Closed-walk bounds for the Γ-matrix Kitaev model on the pendant-spin star lattice, K = (1, 1, 1)

Spins 3/2, each with five anticommuting Hermitian matrices Γ that square to 1, sit on the infinite star lattice with one extra site hanging from every site. Its 2D cell has twelve sites (A1 to A6, B1 to B6), and A6(0,−1) is A6 shifted by (0,−1) cells. Each cell's 15 bonds form three symmetry classes:
class 1, K₁ = 1: A1–A2, A1–A4, A2–A4, A3–A5, A3–A6, A5–A6 (making triangles)
class 2, K₂ = 1: A1–A6(0,−1), A2–A3, A4–A5(−1,0) (making dimers)
class 3, K₃ = 1: A1–B3, A2–B1, A3–B2, A4–B4, A5–B5, A6–B6 (to the pendant sites, making dimers)
A site uses a different Γ for each of its bonds in H = Σ K ΓᵢΓⱼ. Bound the ground-state energy per site, e, without assuming a flux sector.

Bounds are rounded outwards (lower ones down, upper ones up). Gaps come from the printed bounds.

Kitaev's mapping turns H into free Majorana fermions with conserved bond signs uᵢⱼ = −uⱼᵢ = ±1. For the best signs, e = −⟨|ε|⟩/2, averaged over the eigenvalues ε of Mᵢⱼ = iKuᵢⱼ. Row sums show |ε| ≤ 4. The moments μₙ = ⟨εⁿ⟩ count closed walks, and odd loops cancel against their reverses. Let w₁, w₂, w₃, w₄, w₅, w₆, w₇ be the mean product of iu around these loops, from −1 (π flux) to 1:
w₁: A1–A2–A3–A5–A4(1,0)–A1(1,0)–A6(1,−1)–A3(1,−1)–A2(1,−1)–A4(1,−1)–A5(0,−1)–A6(0,−1), one dodecagon a cell
w₂: A1–A4–A2–A3–A5–A4(1,0)–A2(1,0)–A1(1,0)–A6(1,−1)–A3(1,−1)–A2(1,−1)–A4(1,−1)–A5(0,−1)–A6(0,−1), six 14-site loops a cell
w₃: A1–A4–A2–A3–A6–A5–A4(1,0)–A1(1,0)–A6(1,−1)–A3(1,−1)–A2(1,−1)–A4(1,−1)–A5(0,−1)–A6(0,−1), six 14-site loops a cell
w₄: A1–A2–A3–A5–A4(1,0)–A2(1,0)–A1(1,0)–A6(1,−1)–A3(1,−1)–A2(1,−1)–A4(1,−1)–A5(0,−1)–A3(0,−1)–A6(0,−1), three 14-site loops a cell
w₅: A1–A4–A2–A3–A6–A5–A4(1,0)–A2(1,0)–A1(1,0)–A6(1,−1)–A3(1,−1)–A2(1,−1)–A1(1,−1)–A4(1,−1)–A5(0,−1)–A6(0,−1), six 16-site loops a cell
w₆: A1–A4–A2–A3–A6–A5–A4(1,0)–A2(1,0)–A1(1,0)–A6(1,−1)–A3(1,−1)–A2(1,−1)–A4(1,−1)–A5(0,−1)–A3(0,−1)–A6(0,−1), six 16-site loops a cell
w₇: A1–A4–A2–A3–A6–A5–A4(1,0)–A1(1,0)–A6(1,−1)–A5(1,−1)–A3(1,−1)–A2(1,−1)–A1(1,−1)–A4(1,−1)–A5(0,−1)–A6(0,−1), three 16-site loops a cell
With ΣK² = 4 at A1 and 1 at B1,
  μ₂ = 5/2
  μ₄ = 29/2
  μ₆ = 102
  μ₈ = 1541/2
  μ₁₀ = 12095/2
  μ₁₂ = 48650 + 2w₁
  μ₁₄ = 796521/2 + 84w₁ + 14w₂ + 14w₃ + 7w₄
  μ₁₆ = 6606389/2 + 2048w₁ + 640w₂ + 640w₃ + 320w₄ + 16w₅ + 16w₆ + 8w₇

Cauchy–Schwarz gives e ≥ −√μ₂/2 ≥ −0.7906. An even polynomial that touches t = |ε| from above at 1 and 5/2 uses more:
  1475 + 2211t² − 272t⁴ + 16t⁶ − 3430t = (t − 1)²(2t − 5)²(59 + 28t + 4t²) ≥ 0.
Averaging gives 3430⟨|ε|⟩ ≤ 9381/2 for any flux. So e ≥ −9381/13720 > −0.6838.

For a trial sector, take u = 1 along each bond as listed, but −1 on A2–A3, repeated in every cell. Then w₁ = −1, w₂ = 1, w₃ = 1, w₄ = 1, w₅ = −1, w₆ = −1 and w₇ = −1, and this sector has μ₄ = 29/2 and μ₆ = 102. Hölder's inequality gives e ≤ −√(μ₂³/μ₄)/2 ≤ −0.5190, and polynomials under |ε| of degree 8, 12, 16, 20 and 60 give −0.5883, −0.6164, −0.6286, −0.6391 and −0.6511. An uncertified band sum is −0.6512.

Any even polynomial above |ε| on [0, 4] bounds e from below once every loop is given its worst flux. A linear program picks one of each degree, and Sturm's theorem checks it. The last two columns describe the uncertified optimum.
degree | loop types | e ≥ | relative gap to −0.6511 | touches at t | w₁, w₂, w₃, w₄
2 | 0 | −0.7906 | 21% | 1.6 | –
4 | 0 | −0.7441 | 14% | 1.4, 4.0 | –
6 | 0 | −0.6795 | 4.4% | 0.9, 2.7 | –
8 | 0 | −0.6742 | 3.5% | 0.8, 2.6, 4.0 | –
10 | 0 | −0.6616 | 1.6% | 0.7, 2.0, 2.9 | –
12 | 1 | −0.6601 | 1.4% | 0.6, 1.9, 2.8, 4.0 | −1
14 | 4 | −0.6560 | 0.75% | 0.6, 1.6, 2.5, 2.9 | 1, 1, 1, 1
16 | 7 | −0.6552 | 0.63% | 0.5, 1.5, 2.4, 2.9, 4.0 | 1, 1, 1, 1
18 | 8 | −0.6533 | 0.34% | 0.5, 1.3, 2.1, 2.7, 3.0 | 1, −1, −0.17, 1
20 | 9 | −0.6531 | 0.31% | 0.5, 1.3, 2.1, 2.7, 3.0, 4.0 | −1, −0.61, 1, 1

The best lower bound is the table's entry for degree 20, from a separate polynomial that isn't printed. So −0.6531 ≤ e ≤ −0.6511. The 0.002 between the bounds is too wide for this energy argument to fix the sign of w₁, w₂ or w₃. Only w₁, w₂ and w₃ were tested in this way.